Extended Bose–Hubbard model on the breathing kagome lattice at filling 1/2

Each site of the infinite breathing kagome lattice (up and down triangles share corners) holds any number of bosons, n = b†b. A site has 2 up bonds and 2 down bonds.
H = −Σ_up K_ij − 3 Σ_down K_ij + 10 Σ_up n_i n_j + 30 Σ_down n_i n_j + Σ u_i, with K_ij = b_i†b_j + h.c. and u = 50n(n − 1).
Bound e, the lowest energy per site at mean density ⟨n⟩ = 1/2.

Bounds and percentage ranges are rounded outwards (lower ends down, upper ends up). Gaps and other percentages come from the printed numbers.

Anderson's bound writes H as a sum of overlapping cluster Hamiltonians h, each at least its lowest level. Single bonds need no chemical potential here. Each h conserves N = Σ n, so small N can be diagonalized (levels at or near the minimum are rounded down, to certified floors). For the tail of large N, h is bounded by a sum of one-site floors, since ±K_ij ≤ n_i + n_j, and n_i n_j ≥ 0.
An up bond has h = −K₁₂ + 10n₁n₂ + (1/8)(u₁ + u₂). On |1, 1⟩, |2, 0⟩ (symmetrized) it is [10, −2; −2, 25/2]. For N = 0…2 the lowest levels are 0, −1.0001, 8.892. For whole n the floor is 6.25n² − 7.25n ≥ 10n − 11 on each end, so h ≥ 10N − 22, which is at least 8 from N = 3 on.
A down bond has 3 times the h of an up bond.
So e ≥ −1.0001 − 3.0003 ≥ −4.001.

For the star of bonds around a site, let h be 0.48u − 19.76n at the centre, plus the mean of 0.1u − 4.57n − K + 10n n_centre over its 2 up neighbours, plus the mean of 0.42u − 15.21n − 3K + 30n n_centre over its 2 down neighbours. For N = 0…9 the lowest levels are 0, −20.147, −17.752, −18.114, −20.1645, −17.392, −14.596, −6.889, 0.883, 13.533. For whole n the floor is 24n² − 47.76n ≥ 10n − 33.76 on the centre, 2.5n² − 5.285n ≥ 10n − 23.355 on each of 2 tips and 10.5n² − 19.605n ≥ 10n − 19.105 on each of 2 tips, so h ≥ 10N − 118.68, which is at least −18.68 from N = 10 on. The stars add up to H with u replaced by u − 39.54n, so e ≥ 19.77 − 20.1645 ≥ −0.395.

Trial states bound e from above. The best Gutzwiller product of one-site states that was found has probabilities P(0), P(1), … ≈ 0.507, 0.493, <0.001, … with |⟨b⟩| = 0.51 on 1 of 3 sites, and 0.979, 0.021, <0.001, … with |⟨b⟩| = 0.14 on 1 of 3 sites, and 0.017, 0.981, 0.002, <0.001, … with |⟨b⟩| = 0.19 on 1 of 3 sites. From its unrounded amplitudes, on-site energy 0.076, neighbours' interaction 6.9 and hopping −0.534 give e ≤ 6.442. Products of clusters of 2 sites, holding 1/6 of the up bonds and 1/3 of the down bonds, give 5.841. Those of 3 sites, holding all the down bonds, give 5.067.

In the table, a cluster's bonds first have equal weights within a class, each with its share of its ends. Then each u, n, K_ij and n_i n_j gets its own weight. The chemical potential is optimized for every entry. Sectors up to the listed N are certified one by one, on symmetric states, which hold the lowest level by Perron–Frobenius. A double star is a bond and every bond that touches it. A star's rim is the bonds among its tips. 'With all neighbours' adds every adjacent site, and all bonds among them. An asterisk means that the tail's floor is reached, so a higher N could do better. Gaps from the reweighted bounds to 5.067 are relative to T = 2.63, the size of the hopping energy in the cluster product.
clusters | sites | N ≤ | states in the largest sector | e ≥ (equal) | e ≥ (reweighted) | gap | seconds
bonds | 2, 2 | 24 | 13 | −4.001 | −4.001 | 345% | 0.1
triangles | 3, 3 | 5 | 5 | 3.694 | 3.694 | 52% | 0.05
stars | 5 | 9 | 245 | −0.386 | −0.386 | 207% | 0.3
stars with their rims | 5 | 11 | 448 | 3.943 | 4.229 | 32% | 0.8
double stars | 7, 7 | 21 | 46627 | 2.065 | 4.312 | 29% | 47
bonds with all neighbours | 7, 7 | 21 | 46627 | 4.053 | 4.361 | 27% | 64
triangles with all neighbours | 9, 9 | 16 | 26598 | 4.098 | 4.438* | 24% | 25

For the triangles with all neighbours, leaving the weights of n, of u or of the bonds unoptimized gives 4.397, 4.391 or 4.108. With all weights free, also making equivalent sites agree on every P(n) up to n = 4 gives 4.443. Thus 4.443 ≤ e ≤ 5.067, and the Gutzwiller bound is too high by 52% to 77% of T.

With the hopping scaled by s, using reweighted stars with their rims:
s | e ≥ | Gutzwiller e ≤ | its largest |⟨b⟩|
1/4 | 6.151 | 6.656 | 0.50
1/2 | 5.563 | 6.620 | 0.50
3/4 | 4.918 | 6.551 | 0.51
5/4 | 3.506 | 6.279 | 0.52
3/2 | 2.755 | 6.042 | 0.53
2 | 1.184 | 5.239 | 0.51
As e is concave in s, the true hopping energy at s = 1 is at least (1.184 − 5.067)/1 = −3.883 and at most (5.067 − 6.151)/0.75 < −1.445.